The order of the low levels of BeLiH⁶⁺ (line with spacings R and 2R, R = 1 bohr)

Two electrons move in the continuum around fixed nuclei: Li, Be and H lie on a line in that order, with spacings R and 2R, where R = 1. In atomic units Ĥ = h₁ + h₂ + 1/r₁₂, with h = −∇²/2 − 3/r_Li − 4/r_Be − 1/r_H. Energies omit the nuclear repulsion, 12/1 + 4/2 + 3/3 = 15. The point group is C∞v, of whose rotations about the z axis only multiples of 45° are used to sort the states. Levels are numbered 1¹Σ⁺, 2¹Σ⁺, … in each sector. How much of their order can be proved?

Bounds are rounded outwards (lower ones down, upper ones up). Gaps come from the printed numbers.

The states of h below −2.48 are counted by the eigenvalues above 1 of its Birman–Schwinger kernel. Expanding that in 1518 Sturmians, with a bound on the rest, shows that eigenvalue number 15 is at most 0.955, so there are only 14: 6×σ + 3×π + δ. Gaussian orbitals |i⟩ approximate those, and 3×σ + 2×π more allow for correlation. Bounds on their residuals prove h ≥ Σ eᵢ|i⟩⟨i| − 2.48(1 − P), where P projects on all 21. These are the main ones used below, with their radius about the centre of charge, their mean inverse distance from each kind of centre (which shows where they sit) and their e:

orbital | √⟨r²⟩ | ⟨1/r_Li⟩ | ⟨1/r_Be⟩ | ⟨1/r_H⟩ | e
1σ | 0.469 | 1.17 | 3.81 | 0.48 | −11.642
2σ | 0.950 | 3.02 | 1.38 | 0.36 | −8.408
1π | 1.08 | 0.98 | 1.17 | 0.42 | −4.958
3σ | 1.39 | 0.63 | 1.11 | 0.69 | −4.404
4σ | 1.4 | 1.08 | 1.03 | 0.48 | −3.775
5σ | 1.9 | 0.94 | 0.71 | 0.45 | −3.402

Without repulsion a configuration has its bare energy, the sum of its e. A state with an electron outside P is only known to lie above −11.642 − 2.48 = −14.122, a ceiling on every bound from these orbitals. Bazley's projection restores part of the repulsion: by Cauchy–Schwarz, 1/r₁₂ is at least the operator that is (Q r₁₂ Q)⁻¹ on a set Q of configurations and 0 elsewhere, so that replacement lowers every level. Here Q holds all 441 products, and the true Ĥ in the same space gives upper bounds (9.4 s). Each gap is relative to the level's distance below the one-electron ion at −11.639.

level | leading configuration (uncertified) | its bare energy | lower | upper | gap
1¹Σ⁺ | (1σ)² 95% | −11.642 − 11.642 = −23.284 | −21.303 | −21.118 | 2.0%
1³Σ⁺ | 1σ 2σ over 99% | −11.642 − 8.408 = −20.050 | −19.056 | −19.037 | 0.26%
2¹Σ⁺ | 1σ 2σ 94% | −11.642 − 8.408 = −20.050 | −18.687 | −18.561 | 1.8%
1³Π | 1σ 1π 98% | −11.642 − 4.958 = −16.600 | −15.630 | −15.600 | 0.76%
1¹Π | 1σ 1π 96% | −11.642 − 4.958 = −16.600 | −15.523 | −15.457 | 1.7%
2³Σ⁺ | 1σ 3σ 97% | −11.642 − 4.404 = −16.046 | −15.236 | −15.211 | 0.70%
3¹Σ⁺ | 1σ 3σ 85% | −11.642 − 4.404 = −16.046 | −15.219 | −15.079 | 4.1%
4¹Σ⁺ | (2σ)² 84% | −8.408 − 8.408 = −16.816 | −15.144 | −15.057 | 2.5%
3³Σ⁺ | 1σ 4σ 79% | −11.642 − 3.775 = −15.417 | −14.636 | −14.586 | 1.7%
5¹Σ⁺ | 1σ 4σ 56% | −11.642 − 3.775 = −15.417 | −14.604 | −14.534 | 2.4%
4³Σ⁺ | 1σ 5σ 80% | −11.642 − 3.402 = −15.044 | −14.420 | −14.375 | 1.6%

The same calculation puts every other level at −14.355 or above, so exactly 5·1 + 1·2 + 4·3 + 1·6 = 25 states lie lower, counting each level's spin and spatial degeneracy. The proved order is 1¹Σ⁺ < 1³Σ⁺ < 2¹Σ⁺ < 1³Π < 1¹Π < {2³Σ⁺, 3¹Σ⁺, 4¹Σ⁺} < {3³Σ⁺, 5¹Σ⁺} < 4³Σ⁺, with chains of overlapping enclosures in braces. Within braces, 2³Σ⁺ lies below 4¹Σ⁺. Repulsion puts 2³Σ⁺ below 4¹Σ⁺, although 1σ 3σ starts 0.770 above (2σ)².

Separate Temple–Lehmann bounds with correlated Gaussians narrow 1¹Σ⁺ to [−21.1293423, −21.1293051], 1³Σ⁺ to [−19.0389140, −19.0388821] and 1³Π to [−15.605172, −15.604227].

Where one configuration makes up at least half of both a triplet and a singlet of the same symmetry, the best of these enclosures test Hund's rule. The means are those of the pure configuration in each spin:

configuration | levels | ⟨r₁₂⟩ | ⟨1/r₁₂⟩ | singlet − triplet | lower level
1σ 2σ | 1³Σ⁺, 2¹Σ⁺ | 1.09, 0.925 | 1.02, 1.49 | [0.3518821, 0.4779140] | triplet
1σ 1π | 1³Π, 1¹Π | 1.14, 1.05 | 1.04, 1.24 | [0.081227, 0.148172] | triplet
1σ 3σ | 2³Σ⁺, 3¹Σ⁺ | 1.36, 1.33 | 0.873, 1.05 | [−0.008, 0.157] | undecided
1σ 4σ | 3³Σ⁺, 5¹Σ⁺ | 1.34, 1.31 | 0.892, 1.01 | [−0.018, 0.102] | undecided